Lattice gas on the spinel cation lattice, with a hard core, V₂, V₃, V₅, ε_A and ε_B

The infinite spinel cation lattice has sites (1,1,−3), (3,−1,−1) of type A and (0,0,0), (2,2,0), (2,0,2), (0,2,2) of type B, repeated with periods (4,4,0), (4,0,4) and (0,4,4), with metric R² = x² + y² + z². Each site has an occupation n = 0 or 1, and H = Σ V nᵢnⱼ, counting each pair once, with couplings labelled by symmetry class. No two particles may form a pair of class 1. A particle also costs ε_A on type A and ε_B on type B.

class | R² | example | pairs per site
1 | 8 | (0,0,0) to (2,2,0), B–B | 2
2 | 11 | (−3,1,1) to (0,0,0), A–B | 4
3 | 12 | (−1,3,−1) to (−3,1,1), A–A | 2/3
5 | 27 | (5,1,1) to (0,0,0), A–B | 4

Bound the least energy per site E₀ at each density θ from 0 to close packing, for (V₂, V₃, V₅, ε_A, ε_B) = (3, −2, 2, 2, 0), (3, 1, 3, 3, 0), (6, 7, 6, 0, 5), (20, 14, 13, 0, 1), (2, −1, −1, 0, 0) and (10, 2, 2, 9, 0).

With spatial averages θ = ⟨n⟩ and P = ⟨nᵢnⱼ⟩, the energy per site is E = 4V₂P₂ + (2/3)V₃P₃ + 4V₅P₅ + (1/3)ε_A θ_A + (2/3)ε_B θ_B. An inequality that holds in every state of a small cluster can be averaged over all the cluster's symmetry images. That makes it a linear constraint on these moments in any configuration, periodic or not. Below, a, b, c, … are the values on a cluster's sites, in order, and brackets give the classes of their pairs. Coexisting domains of two structures attain the chord between their points (θ, E). Kanamori's method proves a chord to be E₀ by writing E minus the chord as a sum of nonnegative terms. Overall θ = (θ_A + 2θ_B)/3.

For (3, −2, 2, 2, 0), E = (2/3)θ_A + 12P₂ − (4/3)P₃ + 8P₅. A search of periodic cells suggests these structures, with moments (θ_A, θ_B, P₂, P₃, P₅):
I: the empty lattice; (0, 0, 0, 0, 0); θ = 0, E = 0
II: particles on type A and vacancies on type B; (1, 0, 0, 1, 0); θ = 1/3, E = −2/3
III: particles only where x + y − z ≡ 3, 4, 5 mod 8 (6-site cell, space group R-3m); (1, 1/4, 1/4, 1, 1/4); θ = 1/2, E = 13/3

On the pair a (−1,3,−1), b (−3,1,1) [types AA; in class 3], L₁ = ⟨a(1−b)⟩ = θ_A − P₃ ≥ 0.
Chord I–II is exact, as E + 2θ = (4/3)L₁ + (4/3)θ_B + 12P₂ + 8P₅ ≥ 0.
On the triangle a (0,0,0), b (5,1,1), c (0,2,2) [types BAB; ac excluded; ab, bc in class 5], the integer N = a+b+c has ⟨N⟩ = θ_A + 2θ_B and ⟨N²⟩ = θ_A + 2θ_B + 4P₅, so (N−1)(N−2) ≥ 0 gives L₂ = 1 − θ_A − 2θ_B + 2P₅ ≥ 0.
On (0,0,0), (−3,1,1), (0,2,2) [types BAB; ac excluded; ab, bc in 2], (a+b+c−1)(a+b+c−2) ≥ 0 gives L₃ = 1 − θ_A − 2θ_B + 2P₂ ≥ 0.
Chord II–III is exact, as E − (30θ − 32/3) = (2/3)L₁ + 4L₂ + 6L₃ + (2/3)(1 − P₃) ≥ 0.
On the regular tetrahedron a (0,0,0), b (2,2,0), c (2,0,2), d (0,2,2) [types BBBB; all pairs excluded], only one particle fits, so L₄ = 1 − 4θ_B ≥ 0.
Also 1/2 − θ = (1/6)L₄ + (1/3)(1 − θ_A), so III is close-packed.

So at chemical potential μ the ground state has θ = 1/3 for −2 < μ < 30. A linear program at fixed θ also bounds E₀, starting from the range that the one-site moments leave each term alone (Fréchet's inequalities). The table gives its bound at the θ of II and III as larger clusters are admitted, and the worst gap there, relative to |E| = 13/3 of III.

θ | 1/3 | 1/2 | gap
each term alone (Fréchet) | −2/3 | −1/3 | 108%
plus L on ≤ 3 sites | −2/3 | 13/3 | 0
plus L on ≤ 4 sites | −2/3 | 13/3 | 0

For (3, 1, 3, 3, 0), E = θ_A + 12P₂ + (2/3)P₃ + 12P₅. The candidates are:
I: θ = 0, E = 0
IV: particles only where x − y + z ≡ 4 mod 8 (6-site cell, space group R-3m); (0, 1/4, 0, 0, 0); θ = 1/6, E = 0
II: θ = 1/3, E = 5/3
III: θ = 1/2, E = 23/3

Chord I–IV is exact, as E = θ_A + 12P₂ + (2/3)P₃ + 12P₅ ≥ 0.
On a (3,−1,−1), b (0,0,0), c (2,2,0), d (1,−3,1), e (−3,1,1), f (2,0,2), g (0,2,2), k (−1,−1,3) [types ABBAABBA], add these lines, whose means follow the arrows:
  −e − 2d → −3θ_A
  −2(b + c + f + g) → −8θ_B
  2(bd + df) + ac + be + bk + eg + fk + gk → 10P₂
  dk → P₃
  2(cd + dg) + ce + ef → 6P₅
  de − ak → 0, in a further class 6, with R² = 32
Over 80 allowed states the least sum is −2, so L₅ = 2 − 3θ_A − 8θ_B + 10P₂ + P₃ + 6P₅ ≥ 0.
Chord IV–II is exact, as E − (10θ − 5/3) = (1/6)L₁ + (5/6)L₅ + (11/3)P₂ + 7P₅ ≥ 0.
On the sites of L₁, L₆ = ⟨(1−a)(1−b)⟩ = 1 − 2θ_A + P₃ ≥ 0.
On the tetrahedron a (0,0,0), b (2,2,0), c (−3,1,1), d (2,0,2) [types BBAB; ab, ad, bd excluded; ac in 2; bc, cd in 5], N = a+b+c+d has ⟨N⟩ = θ_A + 3θ_B and ⟨N²⟩ = θ_A + 3θ_B + 2P₂ + 4P₅, so (N−1)(N−2) ≥ 0 gives L₇ = 1 − θ_A − 3θ_B + P₂ + 2P₅ ≥ 0.
Chord II–III is exact, as E − (36θ − 31/3) = 3L₃ + (2/3)L₆ + 6L₇ + (2/3)(1 − θ_A) ≥ 0.
So θ = 1/6 for 0 < μ < 10 and θ = 1/3 for 10 < μ < 36.

For (6, 7, 6, 0, 5), E = (10/3)θ_B + 24P₂ + (14/3)P₃ + 24P₅. The candidates are:
I: θ = 0, E = 0
V: particles only where x ≡ 3 mod 4 (6-site cell, space group F-43m); (1/2, 0, 0, 0, 0); θ = 1/6, E = 0
VI: particles only at (−2,−2,0), (2,2,0), (1,5,1), (1,13,1), (−9,−1,3), (−1,−1,3), with periods (4,0,4), (0,4,4), (8,12,−12) (24-site cell, space group R-3m); (1/2, 1/8, 1/16, 1/16, 0); θ = 1/4, E = 53/24
II: θ = 1/3, E = 14/3
III: θ = 1/2, E = 35/2

Chord I–V is exact, as E = (10/3)θ_B + 24P₂ + (14/3)P₃ + 24P₅ ≥ 0.
On (3,−1,−1), (0,0,0), (5,1,1) [types ABA; ab in 2; ac in 3; bc in 5], (a+b+c−1)(a+b+c−2) ≥ 0 gives L₈ = 1 − 2θ_A − θ_B + P₂ + P₃ + P₅ ≥ 0.
On a (0,0,0), b (2,2,0), c (−3,1,1), d (2,0,2), e (0,2,2) [types BBABB; ab, ad, ae, bd, be, de excluded; ac, ce in 2; bc, cd in 5], N = a+b+c+d+e has ⟨N⟩ = θ_A + 4θ_B and ⟨N²⟩ = θ_A + 4θ_B + 4P₂ + 4P₅, so (N−1)(N−2) ≥ 0 gives L₉ = 1 − θ_A − 4θ_B + 2P₂ + 2P₅ ≥ 0.
On a (−1,3,−1), b (−2,−2,0), c (0,0,0), d (2,2,0), e (−3,1,1), f (2,0,2), g (0,2,2), k (−1,−1,3) [types ABBBABBA], add:
  −k − 2a − 3e → −6θ_A
  −(b + f) − 2d − 3(c + g) → −10θ_B
  3(ce + eg) + 2(ac + ad + ag) + be + bk + ck + fk + gk → 17P₂
  2ae + ek → 3P₃
  2(ab + de + ef) → 6P₅
  bg − bf → 0, in a further class 4, with R² = 24
Over 72 allowed states the least sum is −3, so L₁₀ = 3 − 6θ_A − 10θ_B + 17P₂ + 3P₃ + 6P₅ ≥ 0.
Chord V–VI is not proved: E − ((53/2)θ − 293/66) = (7/33)L₈ + (1/22)L₉ + (46/33)L₁₀ + (3/11)P₃ + (46/3)P₅ ≥ 0 falls 1/44 short.
Chord VI–II is not proved: E − ((59/2)θ − 347/66) = (163/231)L₈ + (15/22)L₉ + (298/231)L₁₀ + (1/11)P₃ + (298/21)P₅ ≥ 0 falls 1/11 short, at moments (5/11, 2/11, 1/11, 0, 0) for which no structure was found.
Chord II–III is exact, as E − (77θ − 21) = (14/3)L₆ + 12L₉ + (13/3)(1 − θ_A) ≥ 0.

For (20, 14, 13, 0, 1), E = (2/3)θ_B + 80P₂ + (28/3)P₃ + 52P₅. The candidates are:
I: θ = 0, E = 0
V: θ = 1/6, E = 0
II: θ = 1/3, E = 28/3
III: θ = 1/2, E = 85/2

Chord I–V is exact, as E = (2/3)θ_B + 80P₂ + (28/3)P₃ + 52P₅ ≥ 0.
On a (1,1,−3), b (−2,−2,0), c (0,0,0), d (2,2,0), e (1,−3,1), f (−3,1,1), g (2,0,2), k (0,2,2), l (−1,−1,3) [types ABBBAABBA], add:
  −(e + f) − 2l → −4θ_A
  −2(c + d + g + k) → −8θ_B
  2(ad + bl + cl + gl + kl) + be + bf + ce + cf + eg + fk → 16P₂
  el + fl → 2P₃
  2(ag + ak) + de + df + ek + fg → 8P₅
  2dl − 2ab → 0, in a further class 5′, with R² = 27
Over 144 allowed states the least sum is −2, so L₁₁ = 1 − 2θ_A − 4θ_B + 8P₂ + P₃ + 4P₅ ≥ 0.
Chord V–II is exact, as E − (56θ − 28/3) = (1/3)L₁₀ + (25/3)L₁₁ + (23/3)P₂ + (50/3)P₅ ≥ 0.
Chord II–III is exact, as E − (199θ − 57) = 14L₃ + (28/3)L₆ + 26L₉ + (23/3)(1 − θ_A) ≥ 0.
So θ = 1/6 for 0 < μ < 56 and θ = 1/3 for 56 < μ < 199.

For (2, −1, −1, 0, 0), E = 8P₂ − (2/3)P₃ − 4P₅. The candidates are:
I: θ = 0, E = 0
VII: particles only where x + y − z ≡ 3, 5, 12 mod 16 (12-site cell, space group R-3m); (1/2, 1/8, 0, 3/8, 1/8); θ = 1/4, E = −3/4
II: θ = 1/3, E = −2/3
III: θ = 1/2, E = 1/3

On (0,0,0), (5,1,1) [types BA; in class 5], L₁₂ = ⟨a(1−b)⟩ = θ_B − P₅ ≥ 0.
On the sites of L₈, (a+b−c)(a+b−c−1) ≥ 0 gives L₁₃ = θ_A + P₂ − P₃ − P₅ ≥ 0.
On a (1,1,−3), b (3,−1,−1), c (−1,3,−1), d (0,0,0), e (2,2,0), f (4,4,0), g (1,−3,1), k (−3,1,1), l (2,0,2), m (0,2,2), o (−1,−1,3), p (3,3,3), r (4,0,4), s (0,4,4) [types AAABBBAABBAABB], add:
  6p + 2(a + g + k) → 12θ_A
  6(f + r + s) → 18θ_B
  6(bd + cd + do + fp + pr + ps) + be + bl + ce + cm + lo + mo − (ad + dg + dk) → 39P₂
  −(ab + ac + bg + ck + go + ko) → −6P₃
  −2(al + am + eg + ek + gm + kl) − 6(bf + br + cf + cs + or + os) → −48P₅
  2(bm + cl + eo) − 6dp → 0, in class 5′
  6(bc + bo + co) − 6(bp + cp + op) → 0, in class 6
Over 3,584 allowed states the least sum is 0, so L₁₄ = 4θ_A + 6θ_B + 13P₂ − 2P₃ − 16P₅ ≥ 0.
Chord I–VII is exact, as E + 3θ = L₁₂ + (1/3)L₁₃ + (1/6)L₁₄ + (11/2)P₂ ≥ 0.
On a (−2,0,−2), b (−1,3,−1), c (0,0,0), d (2,2,0), e (−3,1,1), f (0,2,2) [types BABBAB], add:
  −b → −θ_A
  d − (a + c + f) → −2θ_B
  2ae + ab + bc + bd + bf → 6P₂
  −2de → −2P₅
  af − ad → 0, in class 4
Over 28 allowed states the least sum is −1, so L₁₅ = 1 − θ_A − 2θ_B + 6P₂ − 2P₅ ≥ 0.
Chord VII–II is exact, as E − (θ − 1) = (4/3)L₁₂ + (2/3)L₁₃ + L₁₅ + (4/3)P₂ ≥ 0.
On the tetrahedron a (3,−1,−1), b (0,0,0), c (2,2,0), d (2,0,2) [types ABBB; bc, bd, cd excluded; ab, ac, ad in 2], N = a+b+c+d has ⟨N⟩ = θ_A + 3θ_B and ⟨N²⟩ = θ_A + 3θ_B + 6P₂, so (N−1)(N−2) ≥ 0 gives L₁₆ = 1 − θ_A − 3θ_B + 3P₂ ≥ 0.
Chord II–III is exact, as E − (6θ − 8/3) = (2/3)L₁ + 4L₁₂ + (8/3)L₁₆ ≥ 0.
So θ = 1/4 for −3 < μ < 1 and θ = 1/3 for 1 < μ < 6. At θ = 1/4 the linear program's bound, with Fréchet's inequalities always kept, drops from −3/4 to −11/14 without L₁₃. No other single L matters there.

For (10, 2, 2, 9, 0), E = 3θ_A + 40P₂ + (4/3)P₃ + 8P₅. The candidates are:
I: θ = 0, E = 0
IV: θ = 1/6, E = 0
VIII: particles only at (1,1,−3), (6,0,−2), (−2,−2,0), (4,4,0), (−2,6,0), (4,−2,2), (0,2,2), (−2,0,6), with periods (8,−4,4), (4,8,−4), (−4,4,8) (42-site cell, space group R3); (1/14, 1/4, 0, 0, 1/28); θ = 4/21, E = 1/2
IX: particles only at (1,1,−3), (6,0,−2), (−2,−2,0), (4,4,0), (−2,6,0), (4,−2,2), (0,2,2), (−5,3,3), (−2,0,6), with periods (8,−4,4), (4,8,−4), (−4,4,8) (42-site cell, space group R-3); (1/7, 1/4, 0, 1/28, 1/14); θ = 3/14, E = 22/21
II: θ = 1/3, E = 13/3
III: θ = 1/2, E = 49/3

Chord I–IV is exact, as E = 3θ_A + 40P₂ + (4/3)P₃ + 8P₅ ≥ 0.
Chord IV–VIII is exact, as E − (21θ − 7/2) = 3L₉ + (1/2)L₁₁ + 30P₂ + (5/6)P₃ ≥ 0.
On a (1,1,−3), b (3,−1,−1), c (−1,3,−1), d (0,0,0), e (2,2,0), f (1,−3,1), g (5,1,1), k (2,0,2), l (0,2,2) [types AAABBAABB], add:
  −b − 3(a + f + g) → −10θ_A
  −6l − 7(d + e + k) → −27θ_B
  4(bd + be + bk) + 3(ad + ae + cl + df + eg + fk + gk) → 33P₂
  ab + bf + bg → 3P₃
  3(ak + dg + ef) + 2(al + fl + gl) → 15P₅
  af + ag + fg − 3bc → 0, in class 6
Over 160 allowed states the least sum is −7, so L₁₇ = 7 − 10θ_A − 27θ_B + 33P₂ + 3P₃ + 15P₅ ≥ 0.
Chord VIII–IX is not proved: E − (23θ − 39/10) = (1/30)L₄ + 2L₉ + (4/15)L₁₇ + (136/5)P₂ + (8/15)P₃ ≥ 0 falls 2/105 short, at moments (1/10, 1/4, 0, 0, 1/20) for which no structure was found.
On a (2,−2,−4), b (4,0,−4), c (5,−3,−3), d (1,1,−3), e (2,−4,−2), f (0,−2,−2), g (6,0,−2), k (4,2,−2), l (3,−1,−1), m (4,−4,0), o (6,−2,0), p (0,0,0), r (2,2,0), s (1,−3,1), t (5,1,1), u (4,−2,2), v (2,0,2) [types BBAABBBBABBBBAABB], add:
  −(c + d + s + t) − 4l → −8θ_A
  −(a + b + e + f + g + k + m + o + p + r + u + v) → −12θ_B
  ac + ad + al + bc + bd + bl + ce + cg + cm + co + df + dk + dp + dr + el + es + fl + fs + gl + gt + kl + kt + lm + lo + lp + lr + lu + lv + ms + ot + ps + rt + su + sv + tu + tv → 36P₂
  cl + dl + ls + lt → 4P₃
Over 5,216 allowed states the least sum is −4, so L₁₈ = 1 − 2θ_A − 3θ_B + 9P₂ + P₃ ≥ 0.
Chord IX–II is exact, as E − ((138/5)θ − 73/15) = 3L₉ + (2/15)L₁₇ + (14/15)L₁₈ + (106/5)P₂ ≥ 0.
Chord II–III is exact, as E − (72θ − 59/3) = (4/3)L₆ + 15L₉ + 22L₁₂ + (10/3)L₁₆ ≥ 0.
So θ = 1/6 for 0 < μ < 21 and θ = 1/3 for 138/5 < μ < 72. This leaves out the structures next to an unproved chord.

The searches whose results were kept took 2 s.